Casimir bounds for spins 5/2 on a polyhedron of 4 triangles, 3 quadrilaterals and 4 pentagons

All 13 sites have spin s = 5/2. H = Σ J Sᵢ·Sⱼ over 22 bonds:
J = 1 on the path 1–2–…–13, 1–5, 1–6, 2–4, 3–7, 4–9, 5–12, 7–13, 8–10, 9–12, 11–13
Bound E₀, the lowest of its 1.3×10¹⁰ energies, by splitting H into solvable pieces.

Bounds are rounded outwards (lower ones down, upper ones up). Gaps, the slack and its shares come from the printed numbers.

If H is a sum of pieces, E₀ is at least the sum of their lowest eigenvalues. S(A) sums the spins on the sites A, so S(A)² = Σ s(s+1) + 2Σ Sᵢ·Sⱼ. Two such spins of sizes a and b, coupled to c (written a ⊗ b → c), have S(A)·S(B) = [c(c+1) − a(a+1) − b(b+1)]/2. Images are under the 4 symmetries generated by (1 2)(3 6)(4 5)(8 13)(9 12)(10 11) and (1 11)(2 10)(3 8)(4 9)(5 12)(6 13).

Minimizing each bond, E₀ ≥ −22×(5/2)×(5/2 + 1) = −192.5. That would need S₄·S(2,3,5,9) = −4×8.75 = −35, below its minimum −27.5.

A star is a site with some of its neighbours. A linear program shares the couplings among stars:
  0.5 S₄·S(2,3,5,9) ≥ −0.5×(5/2)×(10 + 1) = −13.75; likewise S₅·S(1,4,6,12), S₉·S(4,8,10,12) and S₁₂·S(5,9,11,13)
  0.5 S₇·S(3,6,8,13) ≥ −0.5×(5/2)×(10 + 1) = −13.75
  0.5 S₁·S(2,5,6) ≥ −0.5×(5/2)×(15/2 + 1) = −10.625; likewise S₂·S(1,3,4), S₁₀·S(8,9,11) and S₁₁·S(10,12,13)
  0.5 S₃·S(2,4,7) ≥ −0.5×(5/2)×(15/2 + 1) = −10.625; likewise S₆·S(1,5,7), S₈·S(7,9,10) and S₁₃·S(7,11,12)
Pairs in several pieces get their full J: 2×0.5 = 1 on 1–2, 1–5, 1–6, 3–4, 3–7, 4–5, 4–9 (and pairs equivalent by symmetry). So E₀ ≥ −4×13.75 − 13.75 − 4×10.625 − 4×10.625 = −153.75. No weights do better: ⟨Sᵢ·Sⱼ⟩ = −8.75 on 1–2, 10–11; −6.25 on 1–5, 1–6, 2–3, 2–4, 4–9, 5–12, 8–10, 9–10, 11–12, 11–13; −8.125 on 3–4, 5–6, 8–9, 12–13; −6.875 on 3–7, 4–5, 6–7, 7–8, 7–13, 9–12 obeys all such inequalities at this energy. But it makes S(1,5,6)² = 26.25 + 2×(−2×6.25 − 8.125) = −15, below its minimum 0.75.

Adding triangles:
  S₇·S(3,6,8,13) ≥ −(5/2)×(10 + 1) = −27.5
  0.5 S(1,5,6)² ≥ 0.5×(1/2)×(3/2) = 0.375; likewise S(2,3,4)², S(8,9,10)² and S(11,12,13)²
  0.5 S₄·S(5,9) ≥ −0.5×(5/2)×(5 + 1) = −7.5; likewise S₅·S(4,12), S₉·S(4,12) and S₁₂·S(5,9)
  S₁·S₂ ≥ −(5/2)×(5/2 + 1) = −8.75; likewise S₁₀·S₁₁
Pairs in several pieces get their full J: 2×0.5 = 1 on 4–5, 4–9 (and pairs equivalent by symmetry). Subtract the squares' s(s+1) terms, 6×8.75 = 52.5. So E₀ ≥ −27.5 + 4×0.375 − 4×7.5 − 2×8.75 − 52.5 = −126. Bicliques such as S(1,4)·S(2,5) gain nothing.

Any state's mean energy bounds E₀ from above. A collinear state with 2, 5, 7, 9, 11 down frustrates 1–6, 3–4, 8–10, 12–13 and gives −18×6.25 + 4×6.25 = −87.5. In a coupled state Sᵢ acts as gᵢS(A) (projection theorem), with g = 1 at first. Joining A to B adds the energy K times the product S(A)·S(B), where K = Σ J gᵢgⱼ over the bonds between them:
  Align S(1,4,10,12) to 10: g = 1/4.
  Align S(2,5,9,11) to 10: g = 1/4.
  Align S(3,6,8,13) to 10: g = 1/4.
  S(1,4,10,12) with S(2,5,9,11), 10 ⊗ 10 → 4: product (20 − 110 − 110)/2 = −100, K = 10×1×(1/4)×(1/4) = 0.625, energy −62.5; g scales by 1/2 and 1/2.
  S(3,6,8,13) with S₇, 10 ⊗ 5/2 → 15/2: product (63.75 − 110 − 8.75)/2 = −27.5, K = 4×1×(1/4) = 1, energy −27.5; g scales by (110 − 27.5)/63.75 = 22/17 and −5/17.
  S(1,2,4,5,9,10,11,12) with S(3,6,7,8,13), 4 ⊗ 15/2 → 7/2: product (15.75 − 20 − 63.75)/2 = −34, K = 8×1×(1/8)×(11/34) = 11/34, energy −11.
So E₀ ≤ −62.5 − 27.5 − 11 = −101, with S = 7/2.

method | certified E₀ | relative gap to −104.88
22 bonds | ≥ −192.50 | 84%
+ 87 stars | ≥ −153.75 | 47%
+ 4 triangles | ≥ −126.00 | 20%
+ 3 bicliques | ≥ −126.00 | 20%
+ mixtures of S(A)², S(B)², S(A)·S(B) on pairs, ≤ 6 connected sites, stars or bicliques (0.3 s) | ≥ −113.53 | 8.2%
SDP, ⟨O†O⟩ ≥ 0 for O linear in the spins (24 moments, <0.1 s) | ≥ −130.00 | 24%
SDP, O quadratic (837 moments, 0.8 s) | ≥ −106.51 | 1.6%
collinear | ≤ −87.50 | 17%
coupled | ≤ −101.00 | 3.7%
matrix-product state (80 multiplets kept, S = 7/2, 9 s) | ≤ −104.88 | 0

Uncertified ⟨Sᵢ·Sⱼ⟩, averaged over images, in the matrix-product state (coupled state in brackets): −6.47 (−6.25) on 1–2, −6.16 (−6.25) on 1–5, −2.31 (−1.38) on 1–6, −1.27 (−1.38) on 3–4, −6.67 (−6.88) on 3–7, −6.67 (−6.25) on 4–5, −6.48 (−6.25) on 4–9. The last split's slack, −104.88 + 126 = 21.12, divides among its pieces by how far their means in that state (from unrounded correlations) exceed their minima:
piece | mean | minimum | share with images
0.5 S(1,5,6)² | 3.39 | 0.375 | 57%
S₁·S₂ | −6.47 | −8.75 | 22%
0.5 S₄·S(5,9) | −6.57 | −7.5 | 18%
S₇·S(3,6,8,13) | −26.70 | −27.5 | 4%
Rounding makes the shares total 101%.